Delsarte–Yudin and Cohn–Woo three-point bounds for 18 axes on ℝP⁴ with the exponential repulsion exp(−5r)

N = 18 undirected axes in ℝ⁵ act as classical particles. Two at an angle θ have the distance r = sin θ. The energy E sums exp(−5r) over all 153 pairs, and E₀ is its minimum.

Bounds are rounded outwards (lower ones down, upper ones up). The percentages that pairs and triples leave or close come from the printed bounds.

Write exp(−5r) as f(t), with t = cos²θ. The zonal polynomials of ℝP⁴ are P₁ = (5t − 1)/4, P₂ = (21t² − 14t + 1)/8, P₃ = (429t³ − 495t² + 135t − 5)/64, P₄ = (2431t⁴ − 4004t³ + 2002t² − 308t + 7)/128, … By the addition theorem, each structure factor S_k = 1 + (1/9) Σ_pairs P_k(t) is a sum of squares. For h = Σ c_k P_k,
E = 162 c₀ − 9 h(1) + Σ_pairs (f − h) + 9 Σ_(k≥1) c_k S_k,
so E₀ ≥ 162 c₀ − 9 h(1) if h ≤ f and c₁, c₂, … ≥ 0.

Where should h touch f? The uniform moments are ⟨t^j⟩ = 1/5, 3/35, 1/21, … If S₁ to S_m vanished, a particle's 17 partners would have Σ t^j = 18⟨t^j⟩ − 1 = 13/5, 19/35, −1/7, … up to j = m. Rule m, the Gauss or Radau quadrature for these sums, puts w partners at each root t of a polynomial. As f's derivatives are nonnegative, its Hermite interpolant there is an h ≤ f. Each has c_k ≥ 0, and proves E₀ ≥ 9 Σ w f. The last column is the rule's own 1 + Σ w P_(m+1)(t), which no real configuration can make negative. All entries are calculated from the unrounded t and w.
m | polynomial | t (w) | f(t) | lower bound | S_(m+1)
1 | 85t − 13 | 0.153 (17) | 0.01003 | 1.5351 | −0.38
2 | t(91t − 19) | 0 (4.55), 0.209 (12.45) | 0.006738, 0.01171 | 1.58790 | 1.7
At m = 3, 63t² + 98t − 17 has a root outside (0, 1). Rule 2 has S₄ = 1.1, S₅ = 0.41, S₆ = 1.6, S₇ = 0.69, S₈ = 0.96, and nothing negative up to k = 14, so by duality those degrees add nothing.

For an explicit h of degree 2, round the nodes to 0, 0.2, 0.2 (doubled where h is tangent). Calculated unrounded and shown to 7 decimals, f's divided differences are
order 0: 0.0067379, 0.0114229, 0.0114229
order 1: 0.0234247, 0.031928
order 2: 0.0425162
h = 0.0067379 + 0.0234247t + 0.0425162t(t − 0.2)
= 0.0067379 + 0.0149215t + 0.0425162t²
= 0.0133665 + 0.0346125 P₁ + 0.0161966 P₂.
Here f − h = t(t − 0.2)² f⁽³⁾(ξ)/6 ≥ 0, h(1) = 0.0641756 and E₀ ≥ 1.5877.

Could real particles follow rule 2? Call its shells A, B. The polynomials ℓ_a = Σ ℓ_ak P_k that are 1 on shell a and 0 on the others are 0.0421 − 3.8316 P₁, 0.9579 + 3.8316 P₁. Sums of their products would be uniform averages, so a pair in shell c, at t, would carry 18 Σ ℓ_ak ℓ_bk P_k(t)/n_k − ℓ_a(1)δ_bc − ℓ_b(1)δ_ac triangles with the other sides a and b, where n_k = 1, 14 counts harmonics. The table uses the unrounded t and ℓ.
ab on c | Gram determinant (best signs) | count
AA on A | 1 | 2.892
AB on A | 0.791 | 0.655
BB on A | 0.582 | 11.797
AA on B | 0.791 | 0.239
AB on B | 0.582 | 4.308
BB on B | 0.564 | 7.145
The counts aren't all integers.

For three distinct particles x, y, z let u = x·y, v = x·z, p = y·z − uv and q = (1 − u²)(1 − v²). The zonal polynomials of the azimuths about x become Q₀ = 1, Q₁ = p, Q₂ = (4p² − q)/3, Q₃ = 2p³ − pq, Q₄ = (16p⁴ − 12p²q + q²)/5, Q₅ = (16p⁵ − 16p³q + 3pq²)/3, … Averaged over triples, for i, j of the parity of k, M_k[i, j] = 16⟨u^i v^j Q_k⟩ + ⟨u^(i+j) (1 − u²)^k⟩ is positive semidefinite, by the same addition theorem, and the Gram determinant requires q ≥ p². A semidefinite program adds this up to total degree D, and interval arithmetic verifies its bound.
D | moments | nearest shells t (w) with w > 0.06, uncertified | lower bound | seconds
8 | 14 | 0 (4.5), 0.21 (12.5) | no gain | 0.3
12 | 33 | 0 (4.5), 0.21 (12.5) | no gain | 0.2
16 | 63 | 0 (4.5), 0.21 (12.5) | no gain | 0.7
20 | 107 | 6×10⁻⁵ (4.2), 0.03 (0.4), 0.2 (9.8), 0.24 (2.6) | 1.58860 | 4.5
24 | 168 | 0.002 (4.4), 0.07 (0.3), 0.2 (9.6), 0.24 (2.7) | 1.58863 | 35

The best of 1000 numerical descents has, numerically, 2 kinds of site (12 + 6). Its pairs lie at t = 0.010 (×12), 0.023 (×36), 0.172 (×12), 0.188 (×36), 0.217 (×18), 0.244 (×36), 0.312 (×3), where f = 0.006911, 0.007134, 0.01057, 0.01104, 0.01199, 0.01295, 0.01579 (at the unrounded t). Its verified energy gives 1.58863 ≤ E₀ ≤ 1.59338. Random positions average 2.664, so the correlation energy (the amount that the upper bound saves) is 1.071. Pairs alone leave 0.51% of the correlation energy. Triples close 0% of that at D = 8, 0% at D = 12, 0% at D = 16, 12.8% at D = 20 and 13.3% at D = 24, leaving 0.44%.

At D = 20 the gain over pairs (uncertified) falls to 40% without M₁, 34% without M₂ and 57% without M₃. It stays above 95% without any one of q ≥ p², M₀, M₄ and M₅. These tests don't cover the other constraints. At D = 24, S₁ to S₄ are 0, 0.00012, 1.7, 1.0 in the relaxed optimum (where 0 means under 10⁻⁴) and 1.4×10⁻⁶, 0.013, 1.7, 0.95 in the trial. On the trial, the certificate's slack comes from M₈ (24%), penalized triangles (19%), M₂ (17%), M₁ (15%), M₄ (14%), M₃ (11%) and smaller terms (under 1%). No pair's slack can exceed the gap, so interval bounds on it show that a ground state has every r in [0.19, 0.27] or [0.45, 1].